Closed-walk bounds for the Γ-matrix Kitaev model on the CdSO₄ net, K = (1, 1)

Spins 3/2, each with five anticommuting Hermitian matrices Γ that square to 1, sit on the infinite CdSO₄ net (layers of parallel chains, stacked crosswise). Its 3D cell has two sites (A1, A2), and A1(1,0,0) is A1 shifted by (1,0,0) cells. Each cell's four bonds form two symmetry classes:
class 1, K₁ = 1: A1–A1(1,0,0), A2–A2(0,1,0) (making chains)
class 2, K₂ = 1: A1–A2, A1–A2(0,0,1) (making chains)
A site uses a different Γ for each of its bonds in H = Σ K ΓᵢΓⱼ. Bound the ground-state energy per site, e, without assuming a flux sector.

Bounds are rounded outwards (lower ones down, upper ones up), and any percentage after “over” down. Gaps come from the printed bounds.

Kitaev's mapping turns H into free Majorana fermions with conserved bond signs uᵢⱼ = −uⱼᵢ = ±1. For the best signs, e = −⟨|ε|⟩/2, averaged over the eigenvalues ε of Mᵢⱼ = iKuᵢⱼ. Row sums show |ε| ≤ 4. The moments μₙ = ⟨εⁿ⟩ count closed walks, and odd loops cancel against their reverses. Let w₁, w₂, w₃, w₄ be the mean product of iu around these loops, from −1 (π flux) to 1:
w₁: A1–A2–A2(0,1,0)–A1(0,1,0)–A2(0,1,1)–A2(0,0,1), two hexagons a cell
w₂: A1–A1(1,0,0)–A2(1,0,0)–A2(1,1,0)–A1(1,1,0)–A1(0,1,0)–A2(0,1,1)–A2(0,0,1), four octagons a cell
w₃: A1–A2–A2(0,1,0)–A1(0,1,0)–A1(1,1,0)–A2(1,1,0)–A2(1,0,0)–A1(1,0,0), two octagons a cell
w₄: A1–A2–A2(0,1,0)–A2(0,2,0)–A1(0,2,0)–A2(0,2,1)–A2(0,1,1)–A2(0,0,1), two octagons a cell
With ΣK² = 4 at A1,
  μ₂ = 4
  μ₄ = 28
  μ₆ = 232 + 12w₁
  μ₈ = 2092 + 288w₁ + 32w₂ + 16w₃ + 16w₄
  μ₁₀ = 19864 + 4860w₁ + 960w₂ + 480w₃ + 480w₄ + 320v
where −1 ≤ v ≤ 1 averages the 32 further loops a cell that 10 steps can trace.

Cauchy–Schwarz gives e ≥ −√μ₂/2 ≥ −1.0000. An even polynomial that touches t = |ε| from above at 3/2 and 3 uses more:
  8019 + 6075t² − 432t⁴ + 16t⁶ − 13122t = (2t − 3)²(t − 3)²(99 + 36t + 4t²) ≥ 0.
Averaging gives 13122⟨|ε|⟩ ≤ 23935 + 192w₁, which is at most 24127, at w₁ = 1. So e ≥ −24127/26244 > −0.9194.

For a trial sector, take u = 1 along each bond as listed, but −1 on A1–A1(1,0,0), A1–A2 and A1(0,1,0)–A2(0,1,1), repeated by (1,0,0), (0,2,0) and (0,0,1). Then w₁ = 1, w₂ = −1, w₃ = −1 and w₄ = 1, and this sector has μ₄ = 28 and μ₆ = 244. Hölder's inequality gives e ≤ −√(μ₂³/μ₄)/2 ≤ −0.7559, and polynomials under |ε| of degree 8, 12 and 32 give −0.8505, −0.8790 and −0.8965. An uncertified band sum is −0.8987.

Any even polynomial above |ε| on [0, 4] bounds e from below once every loop is given its worst flux. A linear program picks one of each degree, and Sturm's theorem checks it. An entry keeps the bound of an earlier polynomial, of the same or a lower degree, where that is higher. The last two columns describe the uncertified optimum, and like the gap they use the loop relations.
degree | loop types | e ≥ | with loop relations | relative gap to −0.8965 | touches at t | w₁, w₂, w₃, w₄
2 | 0 | −1.0000 | −1.0000 | 12% | 2.0 | –
4 | 0 | −0.9533 | −0.9533 | 6.3% | 1.7, 4.0 | –
6 | 1 | −0.9177 | −0.9177 | 2.4% | 1.3, 3.0 | 1
8 | 4 | −0.9142 | −0.9125 | 1.8% | 1.2, 2.9, 4.0 | 1, −1, −1, 1
10 | 11 | −0.9116 | −0.9067 | 1.1% | 1.1, 2.4, 3.3 | 1, −1, −1, 1
12 | 32 | −0.9116 | −0.9052 | 0.97% | 1.0, 2.2, 3.2, 4.0 | 1, −1, −1, 1
14 | 133 | −0.9116 | −0.9031 | 0.74% | 0.9, 1.9, 2.9, 3.5 | 1, −1, −1, 1
Two loops of type 1 merge into one of type 4, whose sign is their product. That relation requires 2w₁ − w₄ ≤ 1. Without the relations, the optimum at degree 8 has w₁ = 1 and w₄ = −1, which makes the left side 3.

The best lower bound is the table's entry for degree 14 with loop relations, from a separate polynomial that isn't printed. So −0.9031 ≤ e ≤ −0.8965. At degree 14 with the loop relations, w₁ ≤ 0.25 would force e ≥ −0.8964, so over 62% of those hexagons have zero flux; and w₂ ≥ 0.07 would force e ≥ −0.8964, so over 46% of those octagons have π flux; and w₃ ≥ 0.22 would force e ≥ −0.8964, so over 39% of those octagons have π flux. The 0.0066 between the bounds is too wide for this energy argument to fix the sign of w₂ or w₃. Only w₁, w₂ and w₃ were tested in this way.